Local energies of the spin-1 Heisenberg bond-alternating chain with rhombic anisotropy and a field along z

Each cell n ∈ ℤ has spins aₙ and bₙ of length 1 (ħ = 1), and

H = Σₙ [aₙ·bₙ − bₙ·aₙ₊₁ − 0.25 [(aˣₙ)² − (aʸₙ)² + (bˣₙ)² − (bʸₙ)²] − 0.5 (aᶻₙ + bᶻₙ)].

Bound the ground-state energy per cell, e, by Barta's inequality with Jastrow functions.

Bounds are rounded outwards (lower ones down, upper ones and ⟨H⟩ up). Gaps come from the printed bounds.

Turning a₁, b₂, a₃, b₄, … by π about z leaves no positive off-diagonal element. The ground state is then nonnegative, so for any ψ > 0, e is an average of the local energy Hψ/ψ per cell over configurations, and at least its minimum. For spins of length s and z component m, put ψ = φ Π √binomial(2s, s + m). A step from m to m ± 1 then contributes s ∓ m in place of a square root. A pattern lists the sites in the order a₁, b₁, a₂, … and repeats. In patterns, +, 0 and − are m = 1, 0 and −1.

For φ = 1 the local energy is −1.5 on ++, −2.75 on +0, −4.5 on +−, −2 on 00, −3.625 on +0+− and −3.25 on +−00, and a search of all patterns finds nothing lower than −4.5.

For φ = Πₙ u^((aᶻₙ)² + (bᶻₙ)²), lowering aᶻₙ and raising bᶻₙ multiplies φ by u^(−2aᶻₙ + 2bᶻₙ + 2); lowering bᶻₙ and raising aᶻₙ₊₁, by u^(−2bᶻₙ + 2aᶻₙ₊₁ + 2); lowering aᶻₙ twice, by 1; lowering bᶻₙ twice, by 1 (with the values before the move).

pattern | local energy | at u = 4/3
++ | −1.5 | −1.5000
+0 | −2.75 | −2.7500
+− | −0.5 − 4u⁻² | −2.7500
00 | −2u² | −3.5556
+−00 | −1.75 − u⁻² − 0.5u² | −3.2014
+−−+ | −2.5 − 2u⁻² | −3.6250

Each piece of the local energy depends on at most two consecutive spins, so a configuration is a path through overlapping words, and the lowest is a cycle. The table shows a few, including the lowest from a search of them all, the pattern +−−+, so e ≥ −3.625.

For φ = Πₙ u^(aᶻₙ + bᶻₙ) v^((aᶻₙ)² + (bᶻₙ)²) w^(aᶻₙbᶻₙ) t^(bᶻₙaᶻₙ₊₁), lowering aᶻₙ and raising bᶻₙ multiplies φ by v^(−2aᶻₙ + 2bᶻₙ + 2) w^(aᶻₙ − bᶻₙ − 1) t^(−bᶻₙ₋₁ + aᶻₙ₊₁); lowering bᶻₙ and raising aᶻₙ₊₁, by v^(−2bᶻₙ + 2aᶻₙ₊₁ + 2) w^(−aᶻₙ + bᶻₙ₊₁) t^(bᶻₙ − aᶻₙ₊₁ − 1); lowering aᶻₙ twice, by u⁻² w^(−2bᶻₙ) t^(−2bᶻₙ₋₁); lowering bᶻₙ twice, by u⁻² w^(−2aᶻₙ) t^(−2aᶻₙ₊₁).

pattern | local energy | at u = 16/15, v = 15/13, w = 8/11, t = 6/5
++ | −1 − 0.5u⁻²w⁻²t⁻² | −1.5770
+0 | −0.5 − 0.25u⁻² − t − w | −2.6470
+− | −0.25(u⁻²w²t² + u²w²t²) − 2(v⁻²wt² + v⁻²w²t) | −2.9107
00 | −v²w⁻¹ − v²t⁻¹ | −2.9401
++−− | 2 − 0.25(u⁻²w⁻²t² + u²w⁻²t²) − 2v⁻²w⁻²t | −2.7808
+−−+ | −2 − 0.25(u⁻²w²t⁻² + u²w²t⁻²) − 2v⁻²wt⁻² | −2.9439

With words of four spins, the search finds no cycle below the pattern +−−+, so e ≥ −2.9439.

A matrix-product state of bond dimension 32 gives e ≤ −2.655. Each row below optimizes one factor for every product of z components of its type. Distances count places in the order above. The factors printed above were simplified, so a row of the same type can do better. A gap is the distance to −2.655 as a fraction of |e| ≈ 2.655.

products | factors | e ≥ | gap | some lowest patterns | ⟨H⟩ in ψ | time
one site | 4 | −3.609 | 36% | 00, +−−+ | −2.157 | 0.02 s
pairs, distance ≤ 1 | 6 | −2.926 | 10% | +−, 00, −+ | −2.508 | 0.04 s
pairs, distance ≤ 2 | 8 | −2.888 | 8.8% | +−, 00, −+ | −2.601 | 0.05 s
pairs, distance ≤ 3 | 10 | −2.829 | 6.6% | 00, +−−+, +−+−−+−+ | −2.629 | 0.2 s
degree ≤ 4, distance ≤ 1 | 12 | −2.869 | 8.1% | ++−−, +0+−, +000 | −2.570 | 0.07 s
degree ≤ 4, distance ≤ 2 | 28 | −2.803 | 5.6% | +−, −+, +000 | −2.608 | 0.4 s

So local energies and that state give −2.803 ≤ e ≤ −2.655. The lower bound comes from the optimized factors of the row “degree ≤ 4, distance ≤ 2”, by a separate certificate that is not printed. For comparison, locally translation-invariant density matrices on five spins give e ≥ −2.674 (0.4 s), a gap of 0.019, which is 7.8 times narrower than the 0.148 of local energies. Altogether, with those density matrices, −2.674 ≤ e ≤ −2.655.